NO¹⁴⁺ at a bond length of 0.3, lowest π state: bounding the electron's mean position along the axis from both sides by a moment bootstrap

An electron moves around two fixed nuclei on the z axis: A, of charge 8, at z = −0.15, and B, of charge 7, at z = 0.15. Its distances are a from A and b from B. E is the lowest level with angular momentum 1 about the z axis. In atomic units, without the constant Coulomb energy between A and B,
  H = −∇²/2 + V, with V = −8/a − 7/b.
Take it as known from a trial state that E ≤ −23.5119. The trial state's other means are not bounds, however. The task is to bound the electron's mean position along the axis in the exact state, without a basis set.

Use the prolate spheroidal coordinates λ = 10(a + b)/3 and μ = 10(a − b)/3, and let p = λ² − μ², so that λ ≥ 1, −1 ≤ μ ≤ 1 and V = 20μ/(3p) − 100λ/p. The lowest state is unique and has no nodes beyond those that its symmetry forces, so it is χ times a function of λ and μ, where χ = x + iy. As ∇²χ = 0, ∇²(χf) = χΔf, where Δf = ∇²f + 2∇χ·∇f/χ. Then
  |∇λ|² = 400(λ² − 1)/(9p), |∇μ|² = 400(1 − μ²)/(9p), ∇λ·∇μ = 0, Δλ = 1600λ/(9p), Δμ = −1600μ/(9p).
The quantity to bound is the mean of O = 3λμ/20. In the trial state, which comes from a large variational calculation, this mean is about −0.0140 (computed).

Let ψ be the lowest state, ⟨X⟩ the mean of X with weight |ψ|², and g = ∇ ln(ψ/χ). For any function f, ⟨f(H − E)⟩ = 0, which after integrating by parts reads
  ⟨f|g|²/2 + f(V − E) − Δf/4⟩ = 0.
For any vector field Y, integrating by parts gives
  ⟨Y·g + div Y/2⟩ = 0,
where div includes the weight |χ|², so that div(h∇v) = ∇h·∇v + hΔv. Here Y and ∇f must stay bounded near the charges, have no jumps, and grow at most like a power, so that no boundary term is left. The bootstrap keeps a few of these identities, forgets that they come from a wave function, and allows any probability distribution of the configuration and of g that satisfies them. The bound is the most extreme mean of any allowed distribution. An identity that this distribution already satisfies can't improve it alone. One that it violates may not either, if other distributions tie with it. To prove a bound, add the identities with multipliers, so that f and Y become sums. Completing the square in g gives
  ⟨f(V − E) − Δf/4 + div Y/2 − |Y|²/(2f)⟩ ≤ 0, provided that f ≥ 0.
As f ≥ 0, this stays true with E raised to −23.5119. Call the function in these brackets U. Then if O + U ≥ C everywhere, ⟨O⟩ ≥ C, and if O − U ≤ C everywhere, ⟨O⟩ ≤ C. “Proved” means that this was verified rigorously for all configurations by Bernstein subdivision. Proved bounds are rounded outwards. Limits are for ε → 0⁺, and a vanishing probability can still add to a mean that is large there. The distributions are rounded, so they meet even the kept identities only to within about 3% of their terms.

Each round scans a list of 26 simple identities for single additions, taking each f with its matching Y. It also looks for groups, by adding all the identities up to some degree and, if they gain, dropping the least useful in turn. It sets aside additions that gain too little, are numerically doubtful, or would bring more than 6 new identities or 14 in all. Of the rest it keeps the one with the largest estimate of ln(old gap/new gap)/(n + 1), even if another has a better bound. Here n is the number of identities added, and the gap is to the trial state's mean of O. Any other additions shown are picked afterwards, and only if their bounds are worse and don't nearly tie. The tests on the distributions also come afterwards, and play no part in the choice.

First the lower bound. Start with (1) and (2):
  (1) f = 1: ⟨|g|²⟩/2 + 20⟨μ/p⟩/3 − 100⟨λ/p⟩ − E = 0.
  (2) Y = ∇λ: ⟨∇λ·g⟩ + 800⟨λ/p⟩/9 = 0.
No bound is found with these alone, so the search first adds (3):
  (3) f = λ: ⟨λ|g|²⟩/2 − 400⟨λ/p⟩/9 − 100⟨λ²/p⟩ + 20⟨λμ/p⟩/3 − E⟨λ⟩ = 0.
With f = 0.004 + 0.0064λ and Y = 0.02∇λ, ⟨O⟩ ≥ −0.62 is proved.

Round 1. Some of the candidate identities:
  (4) Y = ∇μ: ⟨∇μ·g⟩ − 800⟨μ/p⟩/9 = 0.
  (5) Y = μ∇λ: ⟨μ∇λ·g⟩ + 800⟨λμ/p⟩/9 = 0.
  (6) f = λμ²: ⟨λμ²|g|²⟩/2 − 200⟨λ/p⟩/9 + 200⟨λμ²/p⟩/3 − 100⟨λ²μ²/p⟩ + 20⟨λμ³/p⟩/3 − E⟨λμ²⟩ = 0.
  (7) Y = λμ²∇λ: ⟨λμ²∇λ·g⟩ + 1000⟨λ²μ²/p⟩/9 − 200⟨μ²/p⟩/9 = 0.
Adding identities to those kept so far would give (computed):
  (4): ⟨O⟩ ≥ −0.57
  (5): no gain (meaning under about 1% of what is left to gain)
  (6) and (7): ⟨O⟩ ≥ −0.21
Keep (6) and (7). Leaving one of them out would give, for example (computed):
  (6) alone: ⟨O⟩ ≥ −0.43
  (7) alone: ⟨O⟩ ≥ −0.55
With f = 0.004 + 0.0011λ + 0.014λμ² and Y = (0.007 + 0.01λμ²)∇λ, ⟨O⟩ ≥ −0.216 is proved.
The allowed distribution with the smallest ⟨O⟩ is about this one (computed), which no wave function has:
  probability 0.51 at λ = 2.19, μ = −0.36 (0.27 from A), with g = −0.948∇λ
  probability 0.29 at λ = 3.84, μ = −0.5 (0.50 from A), with g = −0.766∇λ
  probability 0.2 at λ = 3.35, μ = −0.48 (0.43 from A), with g = −0.796∇λ
  probability 0.37ε at λ = 1/ε + 1, μ = −0.4 (far away, on the side of A), with g = −0.479∇λ

Round 2. Some of the candidate identities, tested on this distribution with E = −23.5119:
  (4) as above.
    Here the left side is 0 + 5.16 ≈ 5.16.
  (8) f = μ: ⟨μ|g|²⟩/2 + 400⟨μ/p⟩/9 − 100⟨λμ/p⟩ + 20⟨μ²/p⟩/3 − E⟨μ⟩ = 0.
    Here the left side is −6.0 − 2.6 + 15.4 + 0.2 − 10.0 ≈ −3.0.
  (9) Y = μ∇μ: ⟨μ∇μ·g⟩ + 200⟨1/p⟩/9 − 1000⟨μ²/p⟩/9 = 0.
    Here the left side is 0 + 3.28 − 2.60 ≈ 0.68.
  (10) Y = λ∇μ: ⟨λ∇μ·g⟩ − 800⟨λμ/p⟩/9 = 0.
    Here the left side is 0 + 13.7 ≈ 13.7.
  (11) Y = λ∇λ: ⟨λ∇λ·g⟩ + 1000⟨λ²/p⟩/9 − 200⟨1/p⟩/9 = 0.
    Here the left side is −104 + 114 − 3 ≈ 7.
Adding identities to those kept so far would give (computed):
  (4): ⟨O⟩ ≥ −0.201
  (8), (9), (10) and (11): ⟨O⟩ ≥ −0.089
  (9): no gain
  (10): ⟨O⟩ ≥ −0.185
Keep (8), (9), (10) and (11). Leaving one of them out would give, for example (computed):
  (8), (9) and (10) alone: ⟨O⟩ ≥ −0.129
  (8), (9) and (11) alone: ⟨O⟩ ≥ −0.164
With f = 0.0435 + 0.0137λ − 0.014μ + 0.001λμ² and Y = (0.051 + 0.013λ − 0.002λμ²)∇λ + (0.009λ − 0.02μ)∇μ, ⟨O⟩ ≥ −0.092 is proved.
The allowed distribution with the smallest ⟨O⟩ is about this one (computed), which no wave function has:
  probability 0.67 at λ = 2.43, μ = −0.17 (0.34 from A), with g = −1.04∇λ − 0.319∇μ
  probability 0.2 at λ = 2.24, μ = −0.67 (0.24 from A), with g = −0.924∇λ − 0.397∇μ
  probability 0.13 at λ = 2.16, μ = 0.8 (0.20 from B), with g = −1.21∇λ − 0.054∇μ
  probability 0.47ε at λ = 1/ε + 1, μ = −0.52 (far away, on the side of A), with g = −0.892∇λ − 0.644∇μ

Round 3. Some of the candidate identities, tested on this distribution with E = −23.5119:
  (12) Y = λμ∇λ: ⟨λμ∇λ·g⟩ + 1000⟨λ²μ/p⟩/9 − 200⟨μ/p⟩/9 = 0.
    Here the left side is 20.2 − 15.7 + 0.5 ≈ 5.0.
  (13) f = λμ: ⟨λμ|g|²⟩/2 + 20⟨λμ²/p⟩/3 − 100⟨λ²μ/p⟩ − E⟨λμ⟩ = 0.
    Here the left side is −8.5 + 0.6 + 14.1 − 14.0 ≈ −7.8.
  (14) Y = μ²∇λ: ⟨μ²∇λ·g⟩ + 800⟨λμ²/p⟩/9 = 0.
    Here the left side is −8.06 + 8.59 ≈ 0.53.
  (4) as above.
    Here the left side is −2.02 + 2.03 ≈ 0.01.
Adding identities to those kept so far would give (computed):
  (14): no gain
  (4): no gain
  (12) and (13): ⟨O⟩ ≥ −0.059
Keep (12) and (13). Leaving one of them out would give, for example (computed):
  (12) alone: ⟨O⟩ ≥ −0.079
  (13) alone: ⟨O⟩ ≥ −0.069
With f = 0.0524 + 0.00975λ − 0.004μ − 0.008λμ + 0.0008λμ² and Y = (0.055 + 0.01λ − 0.005λμ − 0.0001λμ²)∇λ + (0.009λ − 0.018μ)∇μ, ⟨O⟩ ≥ −0.061 is proved.
The allowed distribution with the smallest ⟨O⟩ is about this one (computed), which no wave function has:
  probability 0.776 at λ = 2.27, μ = 0.09 (0.33 from B), with g = −1.06∇λ − 0.26∇μ
  probability 0.2 at λ = 2.77, μ = −1 (on the axis, 0.27 from A), with g = −0.893∇λ − 0.398∇μ
  probability 0.024 at λ = 2.7, μ = 1 (on the axis, 0.26 from B), with g = −1.23∇λ − 0.11∇μ
  probability 0.39ε at λ = 1/ε + 1, μ = −0.2 (far away, on the side of A), with g = −0.966∇λ − 0.791∇μ
  probability 0.019ε at λ = 1/ε + 1, μ = 1 (far away, on the axis, on the side of B), with g = −1.92∇λ − 3.53∇μ

Round 4. Some of the candidate identities, tested on this distribution with E = −23.5119:
  (15) Y = λμ∇μ: ⟨λμ∇μ·g⟩ + 200⟨λ/p⟩/9 − 1000⟨λμ²/p⟩/9 = 0.
    Here the left side is −0.4 + 9.7 − 10.7 ≈ −1.4.
  (5) as above.
    Here the left side is 3.97 − 3.72 ≈ 0.25.
  (16) f = λ²: ⟨λ²|g|²⟩/2 + 200⟨1/p⟩/9 − 1000⟨λ²/p⟩/9 − 100⟨λ³/p⟩ + 20⟨λ²μ/p⟩/3 − E⟨λ²⟩ = 0.
    Here the left side tends to +∞.
  (17) Y = λ²∇λ: ⟨λ²∇λ·g⟩ + 400⟨λ³/p⟩/3 − 400⟨λ/p⟩/9 = 0.
    Here the left side tends to −∞.
  (4) as above.
    Here the left side is −1.73 + 1.12 ≈ −0.61.
Adding identities to those kept so far would give (computed):
  (15): ⟨O⟩ ≥ −0.054
  (5): ⟨O⟩ ≥ −0.058
  (16) and (17): ⟨O⟩ ≥ −0.032
  (4): ⟨O⟩ ≥ −0.055
Keep (16) and (17). With f = 0.15483 + 0.00104λ + 0.003μ + 0.0004λ² − 0.013λμ + 0.00056λμ² and Y = (0.1407 + 0.007λ − 0.0002λ² − 0.009λμ + 0.0003λμ²)∇λ + (0.012λ − 0.035μ)∇μ, ⟨O⟩ ≥ −0.0329 is proved.

Now the upper bound. Start with (1) and (2).
No bound is found with these alone, so the search first adds (3).
With f = 0.007 + 0.0064λ and Y = 0.02∇λ, ⟨O⟩ ≤ 0.58 is proved.
The allowed distribution with the largest ⟨O⟩ is about this one (computed), which no wave function has:
  probability 1 at λ = 3.14, μ = 1 (on the axis, 0.32 from B), with g = −0.738∇λ
  probability 0.66ε at λ = 1/ε + 1, μ = 1 (far away, on the axis, on the side of B), with g = 0

Round 1. Some of the candidate identities, tested on this distribution with E = −23.5119:
  (4) as above.
    Here the left side is 0 − 10.0 ≈ −10.0.
  (9) as above.
    Here the left side is 0 + 2.5 − 12.5 ≈ −10.0.
  (10) as above.
    Here the left side is 0 − 31.5 ≈ −31.5.
Adding identities to those kept so far would give (computed):
  (4): ⟨O⟩ ≤ 0.55
  (9): ⟨O⟩ ≤ 0.26
  (10): ⟨O⟩ ≤ 0.48
Keep (9). With f = 0.191 + 0.0064λ and Y = 0.2∇λ − 0.06μ∇μ, ⟨O⟩ ≤ 0.28 is proved.
The allowed distribution with the largest ⟨O⟩ is about this one (computed), which no wave function has:
  probability 0.6 at λ = 2.06, μ = −0.1 (0.29 from A), with g = −0.98∇λ − 0.029∇μ
  probability 0.4 at λ = 3.6, μ = 1 (on the axis, 0.39 from B), with g = −0.934∇λ + 0.28∇μ
  probability 0.42ε at λ = 1/ε + 1, μ = 1 (far away, on the axis, on the side of B), with g = 0

Round 2. Some of the candidate identities, tested on this distribution with E = −23.5119:
  (8) as above.
    Here the left side is 6.77 + 0.86 − 9.12 + 0.23 + 7.99 ≈ 6.73.
  (11) as above.
    Here the left side is −101 + 115 − 4 ≈ 10.
  (4) as above.
    Here the left side is −0.18 − 1.71 ≈ −1.89.
  (10) as above.
    Here the left side is −0.37 − 8.11 ≈ −8.48.
Adding identities to those kept so far would give (computed):
  (8) and (11): ⟨O⟩ ≤ 0.121
  (4): ⟨O⟩ ≤ 0.257
  (10): ⟨O⟩ ≤ 0.227
Keep (8) and (11). Leaving one of them out would give, for example (computed):
  (11) alone: ⟨O⟩ ≤ 0.254
  (8) alone: ⟨O⟩ ≤ 0.184
With f = 0.093 + 0.023λ + 0.02μ and Y = (0.107 + 0.02λ)∇λ − 0.035μ∇μ, ⟨O⟩ ≤ 0.125 is proved.
The allowed distribution with the largest ⟨O⟩ is about this one (computed), which no wave function has:
  probability 0.762 at λ = 2.26, μ = 0.07 (0.33 from B), with g = −1.04∇λ + 0.017∇μ
  probability 0.16 at λ = 2.73, μ = 1 (on the axis, 0.26 from B), with g = −0.919∇λ + 0.2∇μ
  probability 0.078 at λ = 2.8, μ = −1 (on the axis, 0.27 from A), with g = −1.19∇λ − 0.25∇μ
  probability 0.47ε at λ = 1/ε + 1, μ = 1 (far away, on the axis, on the side of B), with g = −0.87∇λ

Round 3. Some of the candidate identities, tested on this distribution with E = −23.5119:
  (4) as above.
    Here the left side is 0.11 − 2.12 ≈ −2.01.
  (16) as above.
    Here the left side tends to +∞.
  (17) as above.
    Here the left side tends to −∞.
  (14) as above.
    Here the left side is −10.8 + 9.0 ≈ −1.8.
Adding identities to those kept so far would give (computed):
  (4): ⟨O⟩ ≤ 0.116
  (16) and (17): ⟨O⟩ ≤ 0.032
  (14): no gain
Keep (16) and (17). Leaving one of them out would give, for example (computed):
  (16) alone: ⟨O⟩ ≤ 0.036
With f = 0.2582 − 0.036λ + 0.0244μ + 0.0046λ² and Y = (0.215 − 0.02λ + 0.003λ²)∇λ − 0.046μ∇μ, ⟨O⟩ ≤ 0.035 is proved.
The allowed distribution with the largest ⟨O⟩ is about this one (computed), which no wave function has:
  probability 0.543 at λ = 1.96, μ = −0.17 (0.27 from A), with g = −0.931∇λ − 0.039∇μ
  probability 0.22 at λ = 4.6, μ = 1 (on the axis, 0.54 from B), with g = −0.87∇λ + 0.21∇μ
  probability 0.22 at λ = 3.65, μ = −0.85 (0.42 from A), with g = −1.09∇λ − 0.23∇μ
  probability 0.017 at λ = 1.7, μ = 1 (on the axis, 0.11 from B), with g = −0.808∇λ + 0.2∇μ

Round 4. Some of the candidate identities, tested on this distribution with E = −23.5119:
  (14) as above.
    Here the left side is −17.1 + 10.6 ≈ −6.5.
  (18) f = λ²μ: ⟨λ²μ|g|²⟩/2 + 200⟨μ/p⟩/9 − 200⟨λ²μ/p⟩/3 − 100⟨λ³μ/p⟩ + 20⟨λ²μ²/p⟩/3 − E⟨λ²μ⟩ = 0.
    Here the left side is 9.5 − 0.4 + 2.3 − 20.2 + 2.9 + 43.7 ≈ 37.8.
  (5) as above.
    Here the left side is 2.59 − 3.21 ≈ −0.62.
  (19) Y = λ²μ∇λ: ⟨λ²μ∇λ·g⟩ + 400⟨λ³μ/p⟩/3 − 400⟨λμ/p⟩/9 = 0.
    Here the left side is −52.8 + 27.0 + 1.6 ≈ −24.2.
  (10) as above.
    Here the left side is −0.65 + 3.21 ≈ 2.56.
  (4) as above.
    Here the left side is −0.29 + 1.70 ≈ 1.41.
Adding identities to those kept so far would give (computed):
  (14): ⟨O⟩ ≤ 0.022
  (5): ⟨O⟩ ≤ 0.029
  (10): ⟨O⟩ ≤ 0.029
  (4): ⟨O⟩ ≤ 0.028
  (18) and (19): ⟨O⟩ ≤ 0.013
Keep (18) and (19). Leaving one of them out would give, for example (computed):
  (18) alone: ⟨O⟩ ≤ 0.028
  (19) alone: ⟨O⟩ ≤ 0.031
With f = 0.1957 − 0.024λ + 0.0125μ + 0.0039λ² + 0.0029λ²μ and Y = (0.1667 − 0.013λ + 0.003λ² + 0.003λ²μ)∇λ − 0.036μ∇μ, ⟨O⟩ ≤ 0.015 is proved.

Together, −0.0329 ≤ ⟨O⟩ ≤ 0.015.